Which of these steps are valid? Checking proposed lower bounds for the ²P energy of Fe¹⁹⁺

In Fe¹⁹⁺, N = 7 electrons move around a fixed nucleus of charge Z = 26. In atomic units their nonrelativistic Hamiltonian is H = Σ h_i + Σ 1/r_ij, with h = −½∇² − Z/r and the second sum over the 21 pairs. We bound E, the lowest energy with total spin S = 1/2, orbital angular momentum L = 1 and even parity, in the continuum and not just in a basis set. H conserves those and the z components of S and L, so we fix them all. States and levels of H always mean those of this sector. Working is shown rounded, but the final bounds have been verified in interval arithmetic from the exact integrals. Bounds on E are rounded outwards, and other bounds may be too. Some working uses unrounded values, so its last digits may not match, and a number printed as zero may only be small.

Shells and pairs
The levels of h are −Z²/2n², which is −338 for the K shell (1s) and −84.5 for the L shell (2s and 2p). Call everything orthogonal to them external, or X. There h ≥ −Z²/18 = −37.6. The lowest occupation of the shells is K²L⁵, with a one-electron energy of −(13/8)Z² = −1098.5. Its only ²P term comes from the configuration 1s² 2s 2p⁴. Call it Φ. Here are the hydrogenic pair states, with the mean number of pairs that Φ has in each.
pair | number | ⟨r₁₂⟩ | ⟨1/r₁₂⟩
1s² ¹S | 1 | 0.08413 | 16.25
1s2s ¹S | 1/2 | 0.2373 | 6.027
1s2s ³S | 3/2 | 0.2408 | 4.886
1s2p ¹P° | 2 | 0.1965 | 6.757
1s2p ³P° | 6 | 0.2070 | 5.869
2s² ¹S | 0 | 0.3256 | 3.910
2s2p ¹P° | 2 | 0.2587 | 4.977
2s2p ³P° | 2 | 0.3425 | 3.453
2p² ¹S | 1/3 | 0.2628 | 5.637
2p² ³P | 4 | 0.2776 | 4.266
2p² ¹D | 5/3 | 0.2717 | 4.814
The pairs 2s² ¹S and 2p² ¹S have the same symmetry. The element between them is 0.07260 for r₁₂.

The upper bound
Summed over the pairs, the repulsion is 16.25 + (1/2)·6.027 + (3/2)·4.886 + 2·6.757 + 6·5.869 + 2·4.977 + 2·3.453 + (1/3)·5.637 + 4·4.266 + (5/3)·4.814 = 119.1, so the hydrogenic state has the energy −979.4. With Z − q in place of Z in its orbitals, it has −(13/8)(Z² − q²) + 4.582(Z − q). That is least at q = 1.41, and gives E ≤ −982.5. Hydrogenic orbitals with the separate charges 25.6 for 1s, 24.1 for 2s and 23 for 2p, made orthogonal in order of n, give E ≤ −984.6.

A valid lower bound to start from
Bazley's inequality says that 1/r₁₂ ≥ Π(Π r₁₂ Π)⁻¹Π for any projector Π on pair states. For each pair we may choose Π according to where the other electrons are, since that commutes with everything that acts on the pair. Take Π to project on the KK, KL or LL pair states, whichever makes the number of K electrons 2. The resulting Hamiltonian conserves the occupation of the shells. With two K electrons, each pair within the K and L shells keeps a repulsion of 1/⟨r₁₂⟩. The exception is 2s² ¹S with 2p² ¹S, whose 2 × 2 matrix has to be inverted. That gives them 3.273 and 4.055, with −0.9044 between them. All other pairs keep nothing.

Φ keeps a repulsion of 11.89 + (1/2)·4.214 + (3/2)·4.152 + 2·5.090 + 6·4.831 + 2·3.865 + 2·2.919 + (1/3)·4.055 + 4·3.602 + (5/3)·3.681 = 94.9, which gives an energy of −1003.6. Each other occupation that occurs in the sector has a floor under its energy.
occupation | one-electron energy ≥ | lowest term | repulsion kept | floor
K²L⁴X | −1051.6 | 1s² 2s² 2p² with 1s² 2p⁴ ³P | 67.6 | −984.0
K²L³X² | −1004.6 | 1s² 2s² 2p with 1s² 2p³ ²P° | 47.8 | −956.8
Of the remaining occupations that symmetry doesn't rule out, K²L²X³ has the lowest floor, −926.0.
So −1003.7 ≤ E ≤ −984.6. Here, as exercises, are some proposals for other steps that a proof might take. We set them knowing the answers, and any of them may be wrong on purpose. An operator inequality has to hold in every state, so one test function can refute it, but only an argument can confirm it.

Proposal 1
Replace the repulsion by a simpler function, with 1/r₁₂ ≥ 15 exp(−5r₁₂).
Check: The function exp(5r)/r is least at r = 1/5, where it is 5e = 13.6. That has to be at least 15, so the step is false. Summed over the pairs of Φ, the right side has the mean 15·7.30 = 109, against the 94.9 that Bazley's inequality keeps.

Proposal 2
Turn a pair term into a one-electron term. If there are n L electrons, the number of pairs among them is at least 4.5n − 12.5.
Check: There are n(n − 1)/2 pairs. In Φ that is 10, against 10. Completing the square for any real n would need the constant 5²/2 = 12.5. But n is a whole number, and 4.5n − n(n − 1)/2 is then at most 12.5, which it reaches at n = 5. So the step is valid.

Proposal 3
Remove the angles, with 1/r₁₂ ≥ 1/√(r₁² + r₂²).
Check: The mean of 1/r₁₂ over directions is 1/max(r₁, r₂), which has the sum 122 in Φ. But the inequality has to hold in every direction. With the electrons on opposite sides at the same radius r, it needs 1/2r ≥ 1/(√2 r). So the step is false. The coefficient can be at most 1/√2.

Proposal 4
Sharpen Bazley's inequality for the KL and LL pairs of Φ, by letting a pair that leaves its shells attract with strength κ = 4.3. Those pairs now lose Δ = 19.9 of their repulsion, and the parts of ψ/r₁₂ that leave their shells have a total squared norm of σ² = 240. The Schur complement cuts the loss to 1/(1/Δ + κ/σ²) = 14.7. Since −984.0 − κ is still high enough, E ≥ −998.5.
Check: The inequality for each pair is right. But a state pays κ once for every pair whose removal leaves the same shells as removing one of those pairs from K²L⁵. The lowest floor after paying is that of K²L⁴X, which has six such pairs, and falls to −984.0 − 6·4.3 = −1009.8. So the step is unproved, and that floor is all that it gives.

Proposal 5
Raise the floor under external p electrons. Count the p orbitals χ with radial part r² exp(−4.8r) along with the K and L shells. Then every p orbital orthogonal to all of these has ⟨h⟩ ≥ −23.7.
Check: Made orthogonal to 2p, χ has the weight 0.687 in 3p, at −37.6, and 0.312 in 4p, at −21.1. The combination of those two that is orthogonal to χ has ⟨h⟩ = −(0.312·37.6 + 0.687·21.1)/0.999 = −26.3. So the step is false. In the other direction, an orbital orthogonal to χ has a weight of at most 1 − 0.687 in 3p, and the rest is at −21.1 or above. So ⟨h⟩ ≥ −26.3 is valid.

Proposal 6
Suppose that an outer electron feels the screening potential 4.2/(r + 0.029). Make its levels exactly solvable, with 4.2/(r + 0.029) ≥ 2.5/r − 0.014/r².
Check: Multiplied by r²(r + 0.029), this says that 1.70r² − 0.0585r + 0.000406 ≥ 0. That needs 0.0585 to be at most 2√(1.70·0.000406) = 0.0525. So the step is false. At r = 0.0172 the two sides are 90.9 and 98.0.

Proposal 7
Give both ψ = 1s2p ³P° and the excited pair ψ′ = 1s3p ³P° some repulsion, with 1/r₁₂ ≥ 3.7|ψ⟩⟨ψ| + 1.9|ψ′⟩⟨ψ′|.
Check: The mean distances are 0.2070 and 0.4860, whose inverses are 4.83 and 2.06, so each term would be valid alone. But the two states have the same symmetry, and r₁₂ has an element of size 0.0635 between them. The sum is valid exactly if the 2 × 2 matrix of r₁₂ is at most diag(1/3.7, 1/1.9). The diagonal margins are 0.0633 and 0.0403, and their geometric mean, 0.0505, has to be at least that element. So the step is false. The second coefficient would have to come down to 1/(0.4860 + 0.0635²/0.0633) = 1.82.

Proposal 8
Use the screened 2p orbitals of charge 23, with projector p, in place of the hydrogenic ones. For l = 1, bound the one-electron operator by h ≥ −88.80p − 47(1 − p).
Check: In the screened orbital itself ⟨h⟩ = −83.38, so no harm shows there. But h couples it to other orbitals. Its squared overlap with the true 2p is [4·23·26/49²]⁵ = 0.9814. In the true orbital the left side is −84.50, and the right side is −88.80·0.9814 − 47·0.0186 = −88.02. To find a valid coefficient, note that h + 47 has one negative level with l = 1, and that the next level of h is −37.56. So the mean of its inverse in the screened orbital is at most G = −0.9814/37.50 + 0.0186/9.44 = −0.02420. Since that is negative, h + 47 ≥ p/G. Any coefficient of p up to −47 + 1/G = −88.33 is therefore valid, and so is the step.